Weighted Anderson clusters for the spin-½ Heisenberg chain of linked squares

Each cell n ∈ ℤ has spins aₙ, bₙ, cₙ and dₙ of length ½ (ħ = 1), and

H = Σₙ [aₙ·bₙ + aₙ·cₙ + bₙ·dₙ + cₙ·dₙ + dₙ·aₙ₊₁].

Bound the ground-state energy per cell, e, by sharing each coupling among its copies in a finite cluster, equally and then optimally.

Gaps and percentage ranges come from the printed, rounded bounds, and the ranges are rounded outwards (lower ends down, upper ends up).

If the translates of K add up to H, then e is at least K's lowest level. All bounds are verified and rounded outwards. On the consecutive sites a₁, b₁, c₁, d₁, a₂ (written a₁…a₂), equal shares give

K = a₁·b₁ + a₁·c₁ + b₁·d₁ + c₁·d₁ + d₁·a₂.

The sectors of K begin at −2.202 for total spin ½ (5 multiplets), −0.991 for 3/2 (4) and 1.25 for 5/2 (1). The lowest is a root of 64λ³ + 208λ² + 140λ − 17. So e ≥ −2.202.

On a₁…a₃, equal shares give

K = (1/2) (a₁·b₁ + a₂·b₂ + a₁·c₁ + a₂·c₂ + b₁·d₁ + b₂·d₂ + c₁·d₁ + c₂·d₂ + d₁·a₂ + d₂·a₃).

The sectors of K begin at −2.147 for total spin ½ (42 multiplets), −1.743 for 3/2 (48), −1.028 for 5/2 (27), 0.004 for 7/2 (8) and 1.25 for 9/2 (1). So e ≥ −2.147.

The lowest multiplet has ⟨a₁·b₁⟩ = −0.499 and ⟨a₂·b₂⟩ = −0.468; ⟨a₁·c₁⟩ = −0.499 and ⟨a₂·c₂⟩ = −0.468; ⟨b₁·d₁⟩ = −0.47 and ⟨b₂·d₂⟩ = −0.40; ⟨c₁·d₁⟩ = −0.47 and ⟨c₂·d₂⟩ = −0.40; ⟨d₁·a₂⟩ = −0.20 and ⟨d₂·a₃⟩ = −0.42. To first order, moving part of a positive coupling to a copy with a higher mean raises the level. Optimizing and rounding gives

K = 0.05 a₁·b₁ + 0.95 a₂·b₂ + 0.05 a₁·c₁ + 0.95 a₂·c₂ + 0.45 b₁·d₁ + 0.55 b₂·d₂ + 0.45 c₁·d₁ + 0.55 c₂·d₂ + 0.75 d₁·a₂ + 0.25 d₂·a₃.

The sectors of K begin at −2.0971 for total spin ½, −2.024 for 3/2, −1.504 for 5/2, −0.652 for 7/2 and 1.25 for 9/2. So e ≥ −2.0971. This cluster's −2.0969 in the table below uses the shares before rounding.

Matrix-product states of bond dimension χ give e ≤ −1.800 (χ = 2), −2.0858 (χ = 4), −2.0888 (χ = 8) and −2.08891 (χ = 16 to 48). For 14 of the 34 clusters tried, picked by their results, the table has the lower bound with equal shares, that level's total spin, and the bound with optimized shares. A gap is the distance to −2.08891 as a fraction of |e| ≈ 2.08891.

cluster | spins | states | equal shares | total spin | gap | optimized | gap | time
a₁…a₂ | 5 | 32 | −2.202 | ½ | 5.4% | −2.202 | 5.4% | 0.01 s
d₁…a₃ | 6 | 64 | −2.111 | 1 | 1.1% | −2.111 | 1.1% | 0.01 s
a₁…c₂ | 7 | 128 | −2.128 | ½ | 1.9% | −2.111 | 1.1% | 0.04 s
b₁…a₃ | 8 | 256 | −2.153 | 0 | 3.1% | −2.111 | 1.1% | 0.04 s
a₁…a₃ | 9 | 512 | −2.147 | ½ | 2.8% | −2.0969 | 0.38% | 0.06 s
b₁…c₃ | 10 | 1024 | −2.0955 | 1 | 0.32% | −2.0934 | 0.21% | 0.07 s
a₁…c₃ | 11 | 2048 | −2.112 | ½ | 1.1% | −2.0922 | 0.16% | 0.2 s
a₁…d₃ | 12 | 4096 | −2.142 | 0 | 2.5% | −2.0922 | 0.16% | 0.3 s
b₁…a₄ | 12 | 4096 | −2.115 | 1 | 1.2% | −2.0909 | 0.095% | 0.3 s
c₁…b₄ | 12 | 4096 | −2.294 | 0 | 9.8% | −2.0947 | 0.28% | 0.3 s
d₁…c₄ | 12 | 4096 | −2.115 | 1 | 1.2% | −2.0909 | 0.095% | 0.2 s
a₁…a₄ | 13 | 8192 | −2.128 | ½ | 1.9% | −2.0905 | 0.076% | 0.4 s
b₁…c₄ | 14 | 16384 | −2.0931 | 0 | 0.20% | −2.0908 | 0.090% | 1 s
d₁…a₅ | 14 | 16384 | −2.107 | 1 | 0.87% | −2.08989 | 0.047% | 1 s

So −2.08989 ≤ e ≤ −2.08891. The lower bound comes from the row d₁…a₅, by a separate certificate that is not printed. Optimized, a₁…c₃ already beats the −2.0931 of 14 spins with equal shares. The cluster c₁…b₄, which cuts a₁·c₁, b₁·d₁ on the left and a₄·c₄, b₄·d₄ on the right, leaves an optimized gap of 0.00579, which is 2.9 times the 0.00199 of d₁…c₄, which cuts b₁·d₁, c₁·d₁ on the left and b₄·d₄, c₄·d₄ on the right.

On d₁…a₅, the rounded shares below, listed from left to right, prove e ≥ −2.0901. This cluster's −2.08989 in the table above uses the shares before rounding. At the optimum, some state of the lowest level gives all copies of a term one mean. The means are uncertified.

term | copies' means at equal shares | new shares | common mean at the optimum | trial state
aₙ·bₙ | −0.44, −0.49, −0.48 | 0.15, 0.5, 0.35 | −0.474 | −0.475
aₙ·cₙ | −0.44, −0.49, −0.48 | 0.15, 0.5, 0.35 | −0.474 | −0.475
bₙ·dₙ | −0.48, −0.49, −0.44 | 0.35, 0.5, 0.15 | −0.474 | −0.475
cₙ·dₙ | −0.48, −0.49, −0.44 | 0.34, 0.51, 0.15 | −0.474 | −0.475
dₙ·aₙ₊₁ | −0.32, −0.14, −0.14, −0.32 | 0.07, 0.43, 0.43, 0.07 | −0.194 | −0.191

The classical energy is −1.25, so fluctuations deepen it by 67.1 to 67.2%. Linear spin-wave theory gives −1.9456, above [−2.08989, −2.08891].

With coupling J on dₙ·aₙ₊₁, the cluster a₁…a₃ has these rounded best shares. The upper bounds use χ ≤ 16.

J | equal-share bound | shares of aₙ·bₙ | aₙ·cₙ | bₙ·dₙ | cₙ·dₙ | dₙ·aₙ₊₁ | e ≥ | e ≤
0.25 | −2.0079 | 0.02, 0.98 | 0.02, 0.98 | 0.34, 0.66 | 0.34, 0.66 | 0.16, 0.09 | −2.00513 | −2.00489
0.5 | −2.034 | 0.05, 0.95 | 0.05, 0.95 | 0.35, 0.65 | 0.35, 0.65 | 0.35, 0.15 | −2.0220 | −2.0204
1.5 | −2.334 | 0.1, 0.9 | 0.1, 0.9 | 0.5, 0.5 | 0.5, 0.5 | 1.2, 0.3 | −2.240 | −2.212
2 | −2.574 | 0.1, 0.9 | 0.1, 0.9 | 0.6, 0.4 | 0.6, 0.4 | 1.7, 0.3 | −2.436 | −2.391